A polyomino of 13 squares in the magnetic field B = 1.5

■ ■ ■ · ·
■ ■ ■ ■ ■
■ ■ ■ ■ ■

These unit squares have the origin at the picture's lower left corner. Bound the lowest eigenvalue λ₁ of the continuum (−i∇ − A)², with curl A = B and hard walls.

Bounds, including that on |A|, are rounded outwards (lower ones down, upper ones up). Percentages come from the printed bounds.

The flux is 1.5×13/2π = 3.10 quanta. Take A = B(−0.8y + 1.2, 0.2x − 0.5).

hull corner | A/B | squared
(0, 0) | (1.2, −0.5) | 1.69
(5, 0) | (1.2, 0.5) | 1.69
(5, 2) | (−0.4, 0.5) | 0.41
(3, 3) | (−1.2, 0.1) | 1.45
(0, 3) | (−1.2, −0.5) | 1.69

So |A| ≤ 1.3B, and by the triangle inequality no √λₙ moves faster than 1.3 per unit of B. If the bound so carried for level n exceeds Ritz value n − 1, Lehmann–Goerisch restores tight lower bounds below n. Each step thus spends at least one level. At B = 0, where Lehmann–Goerisch starts the chain from Liu's bound on a higher level, 1.9073 ≤ λ₁ ≤ 1.9074. Each row carries one bound to the next field, checks it against the Ritz value below it, and encloses λ₁ there.

at the old B | new B | carried bound | Ritz | λ₁
λ₂₀ ≥ 24.49 | 0.04 | (√24.49 − 0.052)² ≥ 23.97 | λ₁₉ ≤ 23.74 | 1.907 to 1.908
λ₁₉ ≥ 23.59 | 0.14 | (√23.59 − 0.13)² ≥ 22.34 | λ₁₈ ≤ 22.18 | 1.910 to 1.911
λ₁₈ ≥ 22.04 | 0.19 | (√22.04 − 0.065)² ≥ 21.43 | λ₁₇ ≤ 21.35 | 1.913 to 1.914
λ₁₇ ≥ 21.13 | 0.25 | (√21.13 − 0.078)² ≥ 20.41 | λ₁₆ ≤ 20.26 | 1.917 to 1.918
λ₁₆ ≥ 20.19 | 0.32 | (√20.19 − 0.091)² ≥ 19.38 | λ₁₅ ≤ 19.30 | 1.924 to 1.925
λ₁₅ ≥ 19.22 | 0.36 | (√19.22 − 0.052)² ≥ 18.76 | λ₁₄ ≤ 18.61 | 1.928 to 1.929
λ₁₄ ≥ 18.53 | 0.51 | (√18.53 − 0.195)² ≥ 16.88 | λ₁₃ ≤ 16.83 | 1.950 to 1.951
λ₁₃ ≥ 16.78 | 0.6 | (√16.78 − 0.117)² ≥ 15.83 | λ₁₂ ≤ 15.77 | 1.966 to 1.967
λ₁₂ ≥ 15.65 | 0.72 | (√15.65 − 0.156)² ≥ 14.44 | λ₁₁ ≤ 14.39 | 1.992 to 1.993
λ₁₁ ≥ 14.36 | 0.88 | (√14.36 − 0.208)² ≥ 12.82 | λ₁₀ ≤ 12.74 | 2.033 to 2.034
λ₁₀ ≥ 12.71 | 0.94 | (√12.71 − 0.078)² ≥ 12.15 | λ₉ ≤ 12.03 | 2.051 to 2.052
λ₉ ≥ 12.01 | 1.01 | (√12.01 − 0.091)² ≥ 11.38 | λ₈ ≤ 11.27 | 2.073 to 2.074
λ₈ ≥ 11.25 | 1.08 | (√11.25 − 0.091)² ≥ 10.64 | λ₇ ≤ 10.55 | 2.096 to 2.098
λ₇ ≥ 10.49 | 1.29 | (√10.49 − 0.273)² ≥ 8.796 | λ₆ ≤ 8.746 | 2.176 to 2.177
λ₆ ≥ 8.741 | 1.49 | (√8.741 − 0.26)² ≥ 7.271 | λ₅ ≤ 7.168 | 2.263 to 2.264
λ₅ ≥ 7.155 | 1.5 | (√7.155 − 0.013)² ≥ 7.085 | λ₄ ≤ 6.404 | 2.26813 to 2.26823

After 16 steps with 901 quintic functions (3.5 s), 2.26813 ≤ λ₁ ≤ 2.26823, a width of 0.028% of the magnetic shift, which is about 2.26823 − 1.9073 = 0.36093. Also 3.436 ≤ λ₂ ≤ 3.437 and 4.643 ≤ λ₃ ≤ 4.644. The Landau bound λ₁ ≥ B reaches 66% of λ₁, and the diamagnetic bound, which is the field-free 1.9073, reaches 84%. Uncertified, the field-free state has the position covariance C ≈ [0.545, −0.078; −0.078, 0.287], so its shift B² det C/tr C ≈ 0.407 in the best linear gauge is 1.13 times the true one.